Where the heavier nuclei go in He₂H₃⁶⁺ as a piece of the diamond lattice

Sites 1–5 are fixed at (0,1,1), (1,0,2), (1,2,0), (2,3,1) and (3,2,2), in units of 2.2/√3. Arrangement I has He on 1 and 2; II has He on 1 and 3; III has He on 1 and 4; IV has He on 1 and 5; V has He on 2 and 3; VI has He on 2 and 5. The other sites hold protons. An electron in ℝ³ has H = −½Δ − Σ Zᵢ/rᵢ in atomic units, Zᵢ being the 5 charges and rᵢ its distances to them. How do I, II, III, IV, V and VI rank by the ground energy E, and by E + U with the nuclear repulsion U?

Bounds are rounded outwards (lower ones down, upper ones up). Differences and the percentage come from the printed bounds.

First, each one's point group, its repulsion, and the upper bound from an atomic orbital exp(−Zᵢrᵢ) on the best site:
I (C₁): U = 8/2.2 + 7/√(38.72/3) + 4/√(53.24/3) is in [6.53433, 6.53434]. Site 1 feels the potential 3/2.2 + 1/3.59 + 1/4.21 ≈ 1.88, and gives E ≤ −3.87.
II (C₁): U = 9/2.2 + 7/√(38.72/3) + 3/√(53.24/3) is in [6.75150, 6.75151]. Site 3 feels the potential 3/2.2 + 2/3.59 ≈ 1.92, and gives E ≤ −3.91.
III (Cs): U = 8/2.2 + 7/√(38.72/3) + 4/√(53.24/3) is in [6.53433, 6.53434]. Site 1 feels the potential 2/2.2 + 2/3.59 + 1/4.21 ≈ 1.70, and gives E ≤ −3.70.
IV (C₁): U = 7/2.2 + 7/√(38.72/3) + 5/√(53.24/3) is in [6.31716, 6.31717]. Site 1 feels the potential 2/2.2 + 1/3.59 + 2/4.21 ≈ 1.66, and gives E ≤ −3.66.
V (C₁): U = 7/2.2 + 9/√(38.72/3) + 3/√(53.24/3) is in [6.39911, 6.39912]. Site 3 feels the potential 2/2.2 + 3/3.59 ≈ 1.74, and gives E ≤ −3.74.
VI (Cs): U = 6/2.2 + 9/√(38.72/3) + 4/√(53.24/3) is in [6.18194, 6.18195]. Site 2 feels the potential 1/2.2 + 3/3.59 + 1/4.21 ≈ 1.53, and gives E ≤ −3.52.

By Lieb's monotonicity theorem, E can't fall if none of the 10 distances shrinks. No matching of equal nuclei does that for any two of I, II, III, IV, V and VI.

Write E = −k²/2. Relative to −½Δ + k²/2, each k/rᵢ has the eigenvalue 1/n on the nth shell of Sturmians (hydrogen orbitals with exponent k) about its site. Raising these to 1/(N+1) past shell N can only strengthen the attraction, and dropping them only weaken it, so finite matrices enclose E (Birman–Schwinger). The table has these enclosures, and how many of the 15 pairs they order.
N | I | II | III | IV | V | VI | by E | by E+U | time
2 | [−6.74, −2.45] | [−6.74, −2.48] | [−6.73, −2.26] | [−6.73, −2.20] | [−6.73, −2.23] | [−6.73, −2.15] | 0 | 0 | 80 ms
4 | [−4.68, −3.22] | [−4.70, −3.33] | [−4.59, −3.02] | [−4.59, −2.89] | [−4.59, −2.99] | [−4.55, −2.79] | 0 | 0 | 0.1 s
6 | [−4.20, −3.64] | [−4.26, −3.77] | [−4.04, −3.42] | [−4.01, −3.30] | [−4.04, −3.45] | [−3.91, −3.20] | 0 | 0 | 0.5 s
9 | [−4.05, −3.86] | [−4.12, −3.96] | [−3.85, −3.64] | [−3.79, −3.55] | [−3.86, −3.66] | [−3.68, −3.44] | 7 | 1 | 5.2 s

N = 9 leaves open I/II, I/V, III/IV, III/V, III/VI, IV/V, IV/VI, V/VI in E, and I/II, I/IV, I/V, I/VI, II/III, II/IV, II/V, II/VI, III/IV, III/V, III/VI, IV/V, IV/VI, V/VI in E + U. The ground state is invariant under its point group, and the same shells give a floor ρ under the second invariant level. So an invariant Gaussian trial function with variance σ² has Temple's E ≥ ⟨H⟩ − σ²/(ρ − ⟨H⟩).
I: 565 functions (10 s) give E ≤ ⟨H⟩ ≤ −3.97260 and σ² ≤ 0.000268; with ρ = −3.73, E(I) ≥ −3.97260 − 0.000268/0.2426 ≥ −3.9738.
II: 565 functions (10 s) give E ≤ ⟨H⟩ ≤ −4.05699 and σ² ≤ 0.000287; with ρ = −3.85, E(II) ≥ −4.05699 − 0.000287/0.20699 ≥ −4.0584.
III: 308 functions (5.6 s) give E ≤ ⟨H⟩ ≤ −3.760645 and σ² ≤ 0.000155; with ρ = −2.76, E(III) ≥ −3.760645 − 0.000155/1.000645 ≥ −3.76080.
IV: 565 functions (10 s) give E ≤ ⟨H⟩ ≤ −3.69084 and σ² ≤ 0.000129; with ρ = −3.63, E(IV) ≥ −3.69084 − 0.000129/0.06084 ≥ −3.6930.
V: 565 functions (10 s) give E ≤ ⟨H⟩ ≤ −3.77700 and σ² ≤ 0.000135; with ρ = −3.67, E(V) ≥ −3.77700 − 0.000135/0.107 ≥ −3.7783.
VI: 308 functions (5.5 s) give E ≤ ⟨H⟩ ≤ −3.572316 and σ² ≤ 0.000189; with ρ = −2.78, E(VI) ≥ −3.572316 − 0.000189/0.792316 ≥ −3.57256.

With the best bounds above, the differences in E are I − II in [0.0831, 0.0858], V − I in [0.1943, 0.1968], III − V in [0.0162, 0.0177], IV − III in [0.0676, 0.0700] and VI − IV in [0.1182, 0.1207]. So II < I < V < III < IV < VI. The widest enclosure is 0.45% of the least difference between II and VI, 0.48443. Despite a smaller U, V binds the electron better than III. The differences in E + U are VI − I in [0.0476, 0.0492], V − VI in [0.0111, 0.0128], IV − V in [0.0020, 0.0056], II − IV in [0.0667, 0.0704] and III − II in [0.0790, 0.0806]. So I < VI < V < IV < II < III. I beats IV, I beats V, I beats VI, II beats III and V beats IV in spite of more repulsion.